3 to 41 fermions held together by a Gaussian well in two dimensions

N identical fermions move in the two-dimensional continuum at zero total momentum, with H = Σpᵢ²/2m + Σv(rᵢⱼ) over all pairs and v(r) = −8 exp(−r²). Units are ħ = m = 1. They have two spin states. Bound the bottom E of the spectrum when these hold 2 + 1, 3 + 3, 6 + 6 or 21 + 20 particles.

Bounds are rounded outwards (lower ones down, upper ones up), with each boson energy in the summary rounded up. Gaps come from the printed numbers.

Pairs. At zero total momentum H is the sum over pairs of ap² + v with a = 2/N (Hall–Post), so an even pair is above that operator's lowest even level, and an odd pair above its lowest odd one (0 if there is none). Even pairs outnumber odd ones by at most Σ(column − row) over the Young diagram whose columns are the spin populations.
Stars. H is also half the sum, over each choice of a central particle, of the others moving independently around it in ap² + v with a = 1/(N − 1) (Lévy-Leblond). They must fill its levels by Pauli's rule. Let Fₙ be the sum of the lowest n states; labels such as 1p count the levels within a partial wave. A spin state with n particles then contributes [(N − n)Fₙ + nFₙ₋₁]/2.
Upper bounds come from determinants of oscillator orbitals, the lowest being exp(−r²/2s), filled in the order x, y, xx, xy, …. With Q quanta, their internal kinetic energy is (Q + (N − 1))/2s, and their potential energy is a sum of Talmi integrals Iₖ, the means of v in the densities r²ᵏ exp(−r²/2s). As v is concave in r², any tangent α + λr² lies above it, and that solvable problem bounds E from the same side (envelope theory).

N = 2 + 1. At a = 2/3 the even and odd levels are at least −4.073 and −1.011. The diagram gives 0, so on average at least 1.5 of the 3 pairs are odd, and E ≥ 1.5 × (−4.073) + 1.5 × (−1.011) ≥ −7.63. At a = 1/2 the lowest states are at or above −4.517 (1s) and −1.651 (1p ×2), so E ≥ 0.5 F₂ + 2 F₁ = 0.5 × (−6.168) + 2 × (−4.517) ≥ −12.12. The determinant has Q = 1 and ⟨H⟩ = 1.5/s + (3/2)I₀ + (3/2)I₁. At s = 0.242, I₀, I₁, … ≈ −5.3908, −3.6326, so ⟨H⟩ ≈ 6.198 − 13.535 and E ≤ −7.33. The tangent at r = 0.76 has α ≈ −7.083 and λ ≈ 4.490, so E ≤ 3α + 3√(6λ) ≤ −5.67.

N = 3 + 3. At a = 1/3 the even and odd levels are at least −5.077 and −2.545. The diagram gives −3, so at least 9 of the 15 pairs are odd, and E ≥ 6 × (−5.077) + 9 × (−2.545) ≥ −53.37. At a = 1/5 the lowest states are at or above −5.675 (1s) and −3.574 (1p ×2), so E ≥ 3 F₃ + 3 F₂ = 3 × (−12.823) + 3 × (−9.249) ≥ −66.22. The determinant has Q = 4 and ⟨H⟩ = 4.5/s + 5I₀ + 8I₁ + 2I₂. At s = 0.151, I₀, I₁, … ≈ −6.144, −4.719, −3.625, so ⟨H⟩ ≈ 29.80 − 75.72 and E ≤ −45.92. The tangent at r = 0.68 has α ≈ −7.3678 and λ ≈ 5.0382, so E ≤ 15α + 9√(12λ) ≤ −40.53.

N = 6 + 6. At a = 1/6 the even and odd levels are at least −5.861 and −3.906. The diagram gives −24, so at least 45 of the 66 pairs are odd, and E ≥ 21 × (−5.861) + 45 × (−3.906) ≥ −298.9. At a = 1/11 the lowest states are at or above −6.387 (1s), −4.872 (1p ×2), −3.556 (2s) and −3.462 (1d ×2), so E ≥ 6 F₆ + 6 F₅ = 6 × (−26.611) + 6 × (−23.149) ≥ −298.6. The determinant has Q = 16 and ⟨H⟩ = 13.5/s + 14I₀ + 38I₁ − 10I₂ + 18I₃ + 6I₄. At s = 0.106, I₀, I₁, … ≈ −6.601, −5.446, −4.493, −3.707, −3.059, so ⟨H⟩ ≈ 127.4 − 339.5 and E ≤ −212.1. The tangent at r = 0.665 has α ≈ −7.414 and λ ≈ 5.141, so E ≤ 66α + 27√(24λ) ≤ −189.4.

N = 21 + 20. At a = 2/41 the even and odd levels are at least −6.800 and −5.652. The diagram gives −380, so at least 600 of the 820 pairs are odd, and E ≥ 220 × (−6.800) + 600 × (−5.652) ≥ −4888. At a = 1/40 the lowest states are at or above −7.131 (1s), −6.288 (1p ×2), −5.497 (2s), −5.471 (1d ×2), −4.734 (2p ×2), −4.683 (1f ×2), −4.027 (3s), −4.001 (2d ×2), −3.923 (1g ×2), −3.351 (3p ×2), −3.298 (2f ×2) and −3.194 (1h ×2), so E ≥ 10 F₂₁ + 21 F₂₀ + 10 F₁₉ = 10 × (−94.541) + 21 × (−91.347) + 10 × (−88.153) ≥ −3746. The determinant has Q = 135 and ⟨H⟩ = 87.5/s + ⟨V⟩. At s = 0.0568, ⟨H⟩ ≈ 1540.5 − 4304.8 and E ≤ −2764. The tangent at r = 0.649 has α ≈ −7.461 and λ ≈ 5.250, so E ≤ 820α + 175√(82λ) ≤ −2487.

Summary. The first bound puts every pair in the even level. The gap is between the best lower bound and the upper one, relative to the size of the lower bound.
N | no Pauli rule | parity | stars | upper bound | gap
2 + 1 | −12.22 | −7.63 | −12.12 | −7.33 | 3.9% (parity)
3 + 3 | −76.16 | −53.37 | −66.22 | −45.92 | 14% (parity)
6 + 6 | −386.9 | −298.9 | −298.6 | −212.1 | 29% (stars)
21 + 20 | −5576 | −4888 | −3746 | −2764 | 26% (stars)
Subtracting the energy of a Gaussian state of as many bosons proves that antisymmetry costs at least −7.63 + 12.14 = 4.51 for N = 3, −53.37 + 76.01 = 22.64 for N = 6, −298.6 + 386.5 = 87.9 for N = 12 and −3746 + 5575 = 1829 for N = 41.